Building a superpotential for a hypernuclear Woods–Saxon well, one function at a time

In the continuum in three dimensions, H = −18∇² + V(r), in MeV and fm, with V(r) = −28/(1 + e^((r − 5)/0.625)). Bound the lowest level E with ℓ = 0 and with ℓ = 1 by factorizing H. Errors are relative to the binding energy.

Bounds are rounded outwards (lower ones down, upper ones up). Errors come from the printed numbers, unless stated otherwise.

For ℓ = 0 and any φ(r), let A = d/dr − 1/r + φ. On reduced radial functions H = 18A†A + L, where L = V + 18(φ′ + 2φ/r − φ²), so E ≥ inf L (Barta), as A†A ≥ 0. If the solution of Au = 0 has a finite norm and energy, it gives the upper bound ⟨L⟩. Maximizing inf L is a convex problem. Of 27 candidate terms, each step adds the one that does best and can be rounded and proved in interval arithmetic, with near ties going to the shorter formula. A few of the others, picked by rank, are compared with it, using unrounded and uncertified optima. The tables give each step's bounds, L at a few radii, and the time to round and prove the lower bound. Errors are measured from the middle of the node count's interval.

1. Alone, r/(100 + r²) leaves an error of 9.2%. Using r e^(−0.01r²) instead would make it about the same, and using r/√(100 + r²) instead would make it about the same. With φ = 15r/(100 + r²), L = −28/(1 + e^(1.6r − 8)) + 810/(100 + r²) − 4590r²/(100 + r²)² ≥ −23.1, tightest at r ≈ 3.2. Here u = r (100 + r²)^(−15/2).
2. Adding r/(25 + r²) removes 53% of the error. That gain would be 92% as large with r e^(−0.04r²), under 1% with 1/√r and under 1% with a constant. With φ = 31r/(100 + r²) − 5r/(25 + r²), L = −28/(1 + e^(1.6r − 8)) − 270/(25 + r²) + 1674/(100 + r²) − 270r²/(25 + r²)² + 5580r²/((100 + r²)(25 + r²)) − 18414r²/(100 + r²)² ≥ −22.06, tightest at r ≈ 0 and 3.2. Here u = r (25 + r²)^(5/2) (100 + r²)^(−31/2).
3. Adding r e^(−0.01r²) removes 13% of the error. That gain would be 94% as large with r/√(25 + r²), 29% with 1/√r and 27% with a constant. With φ = 26r/(100 + r²) − 6r/(25 + r²) + 0.093r e^(−0.01r²), φ′ = −26(10 + r)(r − 10)/(100 + r²)² + 6(5 + r)(r − 5)/(25 + r²)² + 0.00186(50 − r²)e^(−0.01r²) and L ≥ −21.94, tightest at r ≈ 0 and 3.5.
4. Adding r e^(−0.25r²) removes 65% of the error. That gain would be 91% as large with r/√(4 + r²). With φ = −15r/(100 + r²) − 13r/(25 + r²) + 0.728r e^(−0.01r²) + 0.08r e^(−0.25r²), φ′ = 15(10 + r)(r − 10)/(100 + r²)² + 13(5 + r)(r − 5)/(25 + r²)² + 0.01456(50 − r²)e^(−0.01r²) + 0.04(2 − r²)e^(−0.25r²) and L ≥ −21.43, tightest at r ≈ 1.8 and 3.8.

A validated node count gives −21.150 < E < −21.149.
step | lower | error | upper | error | L(0.5) | L(1.6) | L(2.7) | L(3.9) | L(6) | time
1 | −23.1 | 9.2% | −20.34 | 3.8% | −20.0 | −21.1 | −22.7 | −22.1 | −7.7 | 20 ms
2 | −22.06 | 4.3% | −20.86 | 1.4% | −21.99 | −21.69 | −21.88 | −21.39 | −11.06 | 50 ms
3 | −21.94 | 3.7% | −21.01 | 0.66% | −21.80 | −21.37 | −21.58 | −21.62 | −12.88 | 80 ms
4 | −21.43 | 1.3% | u ∉ L² | – | −20.71 | −21.39 | −21.21 | −21.41 | −17.81 | 0.1 s

Refitting without one term multiplies the final unrounded error by 1.1 (r/(100 + r²)), 5.7 (r/(25 + r²)), 3.3 (r e^(−0.01r²)) and 2.9 (r e^(−0.25r²)). At step 4 the dual optimum (uncertified), the lowest-energy distribution that these terms can't rule out, puts probabilities 0.5226, 0.4678, 0.0093 and 0.0003 at r ≈ 1.81, 3.83, 7.89 and 22.1. Its ⟨r⟩ ≈ 2.82 and ⟨V⟩ ≈ −25.9 compare with the true 2.75 and −25.8.

For ℓ = 1, L = V + 18(φ′ + 4φ/r − φ²).

1. Alone, r/(100 + r²) leaves an error of 16%. Using r e^(−0.01r²) instead would make it about the same, and using r/√(25 + r²) instead would make it 1.2 times as large. With φ = 20r/(100 + r²), L = −28/(1 + e^(1.6r − 8)) + 1800/(100 + r²) − 7920r²/(100 + r²)² ≥ −17.5, tightest at r ≈ 3.7. Here u = r² (100 + r²)⁻¹⁰.
2. Adding r/√(4 + r²) removes 28% of the error. That gain would be 79% as large with r/(25 + r²). With φ = 30r/(100 + r²) − 0.35r/√(4 + r²), L = −31.5/√(4 + r²) − 28/(1 + e^(1.6r − 8)) − 2.205r²/(4 + r²) + 2700/(100 + r²) + 6.3r²/(4 + r²)^(3/2) + 378r²/((100 + r²)√(4 + r²)) − 17280r²/(100 + r²)² ≥ −16.8, tightest at r ≈ 0, 3.8 and 12.
3. Adding e^(−0.1r) removes 28% of the error. That gain would be 95% as large with 1/(5 + r). With φ = 39r/(100 + r²) − 0.9r/√(4 + r²) + 0.22e^(−0.1r), φ′ = −39(10 + r)(r − 10)/(100 + r²)² − 3.6/(4 + r²)^(3/2) − 0.022e^(−0.1r) and L ≥ −16.3, tightest at r ≈ 3.7.

A validated node count gives −15.023 < E < −15.022.
step | lower | error | upper | error | L(1) | L(2.4) | L(3.4) | L(4.5) | L(7) | time
1 | −17.5 | 16% | −14.63 | 2.6% | −10.9 | −14.6 | −17.2 | −15.4 | −6.5 | 20 ms
2 | −16.8 | 12% | u ∉ L² | – | −15.2 | −14.5 | −16.3 | −15.3 | −9.6 | 40 ms
3 | −16.3 | 8.5% | u ∉ L² | – | −14.7 | −15.5 | −16.1 | −14.7 | −9.6 | 60 ms

These factorizations alone put the excitation energy between 4.7 and 6.8.